Blume–Emery–Griffiths model on the square-octagon lattice, with J₁, J₂, J₄, K₁, h and D

The infinite square-octagon lattice consists of the integer points (x, y) with exactly one coordinate divisible by 3, with metric R² = x² + y². Each site has a spin S = 0 or ±1, and H = Σ J SᵢSⱼ + Σ K Sᵢ²Sⱼ² + Σ D Sᵢ² − Σ h Sᵢ, counting each pair once, with couplings labelled by symmetry class.

class | R² | example | pairs per site
1 | 1 | (1,0) to (2,0) | 1/2
2 | 2 | (1,0) to (0,1) | 1
4 | 5 | (2,0) to (0,1) | 2

Bound the ground-state energy per site, E₀, for (J₁, J₂, J₄, K₁, h, D) = (10, 2, 2, 3, 10, 4), (6, 2, 5, 1, 31, 1), (8, 2, 1, 7, 6, 3) and (12, 2, 2, 11, 7, 3).

With spatial averages M = ⟨S⟩, Q = ⟨S²⟩, C = ⟨SᵢSⱼ⟩ and X = ⟨Sᵢ²Sⱼ²⟩, the energy per site is E = (1/2)J₁C₁ + J₂C₂ + 2J₄C₄ + (1/2)K₁X₁ − hM + DQ. An inequality that holds in every state of a small cluster can be averaged over all the cluster's symmetry images. That makes it a linear constraint on these moments in any configuration, periodic or not. Below, a, b, c, … are the values on a cluster's sites, in order, and brackets give the classes of their pairs. Each step adds a constraint that the last optimum violates, and minimizes E again. The steps were picked from a wider search, with the final certificate known.

For (10, 2, 2, 3, 10, 4), E = −10M + 4Q + 5C₁ + 2C₂ + 4C₄ + (3/2)X₁. Term by term, E ≥ −21 at the moments (M, Q, C₁, C₂, C₄, X₁) = (1, 0, −1, −1, −1, 0).
On the site a (1,0), the integer N = a has ⟨N⟩ = M and ⟨N²⟩ = Q, so N(N−1) ≥ 0 gives L₁ = −M + Q ≥ 0. It was −1 at the last optimum; now linear programming gives E ≥ −17 at (1, 1, −1, −1, −1, 0).
On (1,0), (2,0) [in class 1], (a+b)(a+b−1) ≥ 0 gives L₂ = −M + Q + C₁ ≥ 0. It was −1; now E ≥ −12 at (1, 1, 0, −1, −1, 0).
On (2,0), (0,1) [in class 4], (a+b)(a+b−1) ≥ 0 gives L₃ = −M + Q + C₄ ≥ 0. It was −1; now E ≥ −8 at (1, 1, 0, −1, 0, 0).
On (1,0), (0,1) [in class 2], (a+b)(a+b−1) ≥ 0 gives L₄ = −M + Q + C₂ ≥ 0. It was −1; now E ≥ −7 at (0, 1, −1, −1, −1, 0).
On the sites of L₂, −a² − b² + a²b² ≥ −1 in all 3² states, so L₅ = 1 − 2Q + X₁ ≥ 0. It was −1; now E ≥ −11/2 at (0, 1, −1, −1, −1, 1).
On the triangle a (1,0), b (2,0), c (0,1) [ab in class 1; ac in 2; bc in 4], −a − 2b − c + 2b² + 2ab + ac + 2bc ≥ −1 in all 3³ states, so L₆ = 1 − 4M + 2Q + 2C₁ + C₂ + 2C₄ ≥ 0. It was −2; now E ≥ −3 at (1/2, 1/2, 0, 0, 0, 0).
On the sites of L₆, −2a − 4b − 3c + 2b² + c² + 3ab + 2ac + 4bc + a²b² ≥ −2 in all 3³ states, so L₇ = 2 − 9M + 3Q + 3C₁ + 2C₂ + 4C₄ + X₁ ≥ 0. It was −1; now E ≥ −5/2 at (0, 1/2, −1/2, −1/2, −1/4, 0).
On the sites of L₂, ab + a²b² ≥ 0 in all 3² states, so L₈ = C₁ + X₁ ≥ 0. It was −1/2; now E ≥ −9/4 at (1/4, 3/4, −1/2, −1/2, 0, 1/2).
The certificate is E + 9/4 = (5/4)L₂ + (1/4)L₅ + (1/2)L₆ + (3/4)L₇ + (1/2)L₈, in which no term is negative. From above, a search of periodic cells suggests S = −1 where 3x + y ≡ 1, 5 mod 6; S = 0 for 3; otherwise S = +1 (8-site cell). Per cell SᵢSⱼ sums to −2 over 4, 4 over 8 and −8 over 16 pairs, and the moments are (1/4, 3/4, −1/2, 1/2, −1/2, 1/2), so E₀ = −9/4.
Relative to the ordering energy (a uniformly random configuration’s energy minus this one’s), 10/3 + 9/4 = 67/12, the gap went 336%, 264%, 175%, 103%, 85%, 58%, 13%, 4.5%, 0, and dropping one constraint reopens it to 22% (L₂), 1.5% (L₅), 4.5% (L₆), 13% (L₇) or 4.5% (L₈). The simpler choice of S = +1 where y ≡ 2 mod 3; otherwise S = 0 (4-site cell) has moments (1/4, 1/4, 0, 0, 0, 0), so the certificate's nonzero terms are L₅ = 1/2, L₆ = 1/2 and L₇ = 1/2, and it lies (1/4)·(1/2) + (1/2)·(1/2) + (3/4)·(1/2) = 3/4 above the lower bound.

For (6, 2, 5, 1, 31, 1), E = −31M + Q + 3C₁ + 2C₂ + 10C₄ + (1/2)X₁. With L₁ to L₈, E ≥ −53/2 at (1, 1, 1/3, 1, 0, 1).
On the sites of L₃, −a − b + ab ≥ −1 in all 3² states, so L₉ = 1 − 2M + C₄ ≥ 0. It was −1; now E ≥ −39/2 at (1, 1, 0, 0, 1, 1).
On the sites of L₄, −a − b + ab ≥ −1 in all 3² states, so L₁₀ = 1 − 2M + C₂ ≥ 0. It was −1; now E ≥ −35/2 at (1, 1, 0, 1, 1, 1).
On the sites of L₂, −a − b + a² + b² + ab − a²b² ≥ 0 in all 3² states, so L₁₁ = −2M + 2Q + C₁ − X₁ ≥ 0. It was −1; now E ≥ −209/14 at (4/7, 4/7, 1/7, 1/7, 1/7, 1/7).
On a (1,0), b (2,0), c (0,1), d (3,1), e (0,2), f (3,2), add these lines, whose means follow the arrows:
  −5(e + f) − 12(a + b + c + d) → −58M
  e² + f² → 2Q
  2(ab + ce + df) → 6C₁
  4(ac + bd) → 8C₂
  4(ad + ae + bc + bf) → 16C₄
  2(a²b² + c²e² + d²f²) → 6X₁
  4cd − 4ef → 0, in a further class 6′, with R² = 9
Over 3⁶ states the least sum is −24, so L₁₂ = 12 − 29M + Q + 3C₁ + 4C₂ + 8C₄ + 3X₁ ≥ 0. It was −10/7; now E ≥ −59/4 at (3/4, 3/4, 1/2, 1/2, 1/2, 1/2).
The certificate is E + 59/4 = (9/8)L₁ + (11/4)L₅ + 9L₉ + (3/2)L₁₀ + (21/8)L₁₁ + (1/8)L₁₂. Take S = 0 where y ≡ 1, 4, 8, 10, 14 mod 15; otherwise S = +1 (20-site cell). Per cell SᵢSⱼ sums to 5 over 10, 10 over 20 and 20 over 40 pairs, which matches the optimum, so E₀ = −59/4.
Relative to the ordering energy, 8/9 + 59/4 = 563/36, the gap went 75%, 30%, 18%, 1.1%, 0, and dropping one constraint reopens it to 2.1% (L₁), 5.9% (L₅), 24% (L₉), 4.8% (L₁₀), 12% (L₁₁) or 1.1% (L₁₂). For general couplings the multipliers are (K₁ + 7h + D − 7J₁ − 14J₂ − 28J₄)/8 on L₁, (3h − J₁ − 6J₂ − 12J₄ − K₁ − 3D)/4 on L₅, h − J₁ − 2J₂ − 2J₄ − K₁ − D on L₉, (h − J₁ − 4J₄ − K₁ − D)/2 on L₁₀, (J₁ − 6J₂ − 12J₄ − 3K₁ + 3h − 3D)/8 on L₁₁ and (J₁ + 2J₂ + 4J₄ + K₁ − h + D)/8 on L₁₂. Varying h alone, the proof holds for 208/7 ≤ h ≤ 32. Above 32 the structure is beaten by S = +1 everywhere, with moments (1, 1, 1, 1, 1, 1).

For (8, 2, 1, 7, 6, 3), E = −6M + 3Q + 4C₁ + 2C₂ + 2C₄ + (7/2)X₁. With L₁ to L₁₂, E ≥ −1 at (1/2, 1/2, 0, 0, 1/4, 0).
On the sites of L₆, (a+b+c−1)(a+b+c−2) ≥ 0 gives L₁₃ = 2 − 9M + 3Q + 2C₁ + 2C₂ + 2C₄ ≥ 0. It was −1/2, but (1/3, 1/3, 0, 0, 0, 0) still reaches −1.
On the sites of L₁₂, add:
  −(e + f) − 3(a + b + c + d) → −14M
  a² + b² + c² + d² + e² + f² → 6Q
  2ab + ce + df → 4C₁
  2(ac + bd) → 4C₂
  2(ad + ae + bc + bf) → 8C₄
  2a²b² + c²e² + d²f² → 4X₁
  2cd − 2ef → 0, in class 6′
Over 3⁶ states the least sum is −2, so L₁₄ = 1 − 7M + 3Q + 2C₁ + 2C₂ + 4C₄ + 2X₁ ≥ 0. It was −1/3; now E ≥ −7/8 at (3/8, 3/8, 0, 0, 1/8, 0).
The certificate is E + 7/8 = (3/8)L₁ + (3/4)L₄ + (11/4)L₈ + (1/4)L₁₃ + (3/8)L₁₄. Take S = +1 where 2x + 3y ≡ 0, 4 mod 6; otherwise S = 0 (8-site cell). Per cell SᵢSⱼ sums to 0 over 4, 0 over 8 and 2 over 16 pairs, which matches the optimum, so E₀ = −7/8.
Relative to the ordering energy, 32/9 + 7/8 = 319/72, the gap went 2.8%, 2.8%, 0, and dropping one constraint reopens it to 14% (L₄), 37% (L₈), 2.8% (L₁₃) or 2.8% (L₁₄). Dropping just L₁ costs nothing. For general couplings the multipliers are (9D − 8J₂ − 2J₄ − h)/8 on L₁, (4J₂ − 2J₄ − h + D)/4 on L₄, (2J₁ − 2J₄ − h + D)/4 on L₈, (h − 2J₄ − D)/4 on L₁₃, (6J₄ − h + D)/8 on L₁₄ and (K₁ + h − J₁ − 2J₄ − D)/2 on X₁. Varying h alone, the proof holds for 6 ≤ h ≤ 9. Above 9 the structure is beaten by S = +1 where x + y ≡ 0 mod 2; otherwise S = 0 (8-site cell), with moments (1/2, 1/2, 0, 1/2, 0, 0).

For (12, 2, 2, 11, 7, 3), E = −7M + 3Q + 6C₁ + 2C₂ + 4C₄ + (11/2)X₁. With L₁ to L₁₄, E ≥ −33/26 at (−5/13, 10/13, −7/13, −1, −1, 7/13).
On a (1,0), b (2,0), c (0,1), d (3,1), e (0,2), f (3,2), g (1,3), k (2,3), add:
  −3(a + b + c + d + e + f + g + k) → −24M
  a² + b² + c² + d² + e² + f² + g² + k² → 8Q
  2(ab + ce + df + gk) → 8C₁
  2(ac + bd + eg + fk) → 8C₂
  2(ad + ae + bc + bf + cg + dk + ek + fg) → 16C₄
  2(a²b² + c²e² + d²f² + g²k²) → 8X₁
Over 3⁸ states the least sum is −4, so L₁₅ = 1 − 6M + 2Q + 2C₁ + 2C₂ + 4C₄ + 2X₁ ≥ 0. It was −15/13; now E ≥ −1 at (1/2, 1/2, 0, 1/2, 0, 0).
The certificate is E + 1 = (1/2)L₁ + (1/2)L₂ + (7/2)L₈ + L₁₅. Take S = +1 where y ≡ 2 mod 3; otherwise S = 0 (4-site cell). Per cell SᵢSⱼ sums to 0 over 2, 0 over 4 and 0 over 8 pairs, and the moments are (1/4, 1/4, 0, 0, 0, 0), so E₀ = −1.
Relative to the ordering energy, 40/9 + 1 = 49/9, the gap went 4.9%, 0, and dropping one constraint reopens it to 55% (L₈) or 4.9% (L₁₅). Dropping just L₁ or L₂ costs nothing.

The searches whose results were kept took 0.4 s.